Dicke model of 4 qubits with a direct dipole coupling

N = 4 qubits with Pauli matrices X, Y, Z couple to an untruncated mode through q = a + a† and y = ΣXᵢ/√N. In units of a's quantum,
H = a†a + 0.125ΣZᵢ + 0.2qy − 0.1y².
Enclose the ground energy E over all spin sectors, and ⟨q²⟩.

Bounds are rounded outwards (lower ones down, upper ones up), and product states' energies are rounded up. Gaps come from the printed numbers.

With |A|² = A†A, a†a = |a − a†|²/4 + q²/4 − 1/2, so the commuting coordinates x = (q, y) have the potential xᵀKx/4, with K = [1, 0.4; 0.4, −0.4]. The qubits' splitting is Δ = 0.25. If their total spin were an oscillator (Holstein–Primakoff), the squared frequencies would be the eigenvalues of diag(1, 0.25)(K + diag(0, 0.25)), so z² − 0.9625z − 0.0775 = 0 and z ≈ −0.0747, 1.04. A negative root means that ⟨X⟩ = 0 is unstable at large N, so there is no estimate. A product state with ⟨X⟩ = 0.839, and each mode in its best Gaussian state, gives E ≤ −0.6958. Ritz's method on 405 permutation-symmetric states about ⟨X⟩ = 0 gives E ≤ −0.7336, a gain of C ≈ 0.0378.

From below, subtract |A|²/4 for one operator A on each mode and each qubit, as if the ground state were a Gaussian in x.
For a: A = (a − a†) + 0.993q + 0.386y. Its commutator leaves (0.993 − 1)/2 = −0.0035.
For a qubit: A = −icY + 0.755(X − y/√4) + (0.11q + 0.143y)/√4. Its own X has the weight 0.755 + (0.143 − 0.755)/4 = 0.602, so c = 0.25/0.602 ≈ 0.41528 makes the commutator supply 0.125Z. In the sum over the group, Σ(X − y/√N)² = N − y² and its cross terms cancel, so the group costs 4(c² + 0.755²)/4 ≤ 0.7425.
Let W's rows be the linear forms in x that end each A. What is left of K is
K + diag(0, 0.755²) − WᵀW = [0.001851, 0.000972; 0.000972, 0.00058].
That is positive semidefinite, with the nonzero pivots 0.0019, 7.0e-5, so E ≥ −0.0035 − 0.7425 = −0.746.

With more digits, and with parts of W left out:
restriction | lower bound | gap/C | time
no x in the mode's A (adiabatic) | −1.203 | 12 | 9 ms
W diagonal | −1.011 | 7.3 | 8 ms
no q in the qubits' A | −0.749 | 0.41 | 9 ms
no y in the mode's A | −0.964 | 6.1 | 9 ms
no restriction | −0.7455 | 0.31 | 9 ms

Re-optimized squares give H + 0.05q² ≥ −0.6798 and H − 0.05q² ≥ −0.8264. Subtracting E ≤ −0.7336 and dividing shows 1.076 ≤ ⟨q²⟩ ≤ 1.856 in the ground state, where a's vacuum has 1.

With one thing changed, and C taken afresh in each row:
change | product state's ⟨X⟩ | its energy | oscillator estimate | E | gap/C
mode–qubit couplings × 0.25 | 0.591 | −0.6116 | unstable | [−0.6534, −0.6500] | 0.089
× 0.5 | 0.678 | −0.6238 | unstable | [−0.6696, −0.6648] | 0.12
× 0.75 | 0.768 | −0.6502 | unstable | [−0.6993, −0.6917] | 0.18
× 1.5 | 0.925 | −0.854 | unstable | [−0.900, −0.878] | 0.92
× 2 | 0.964 | −1.106 | unstable | [−1.143, −1.118] | 2.1
each N × 4 | 0.884 | −2.7072 | unstable | [−2.7460, −2.7152] | 3.9
each N × 20 | 0.893 | −13.4522 | unstable | [−13.4880, −13.4590] | 4.3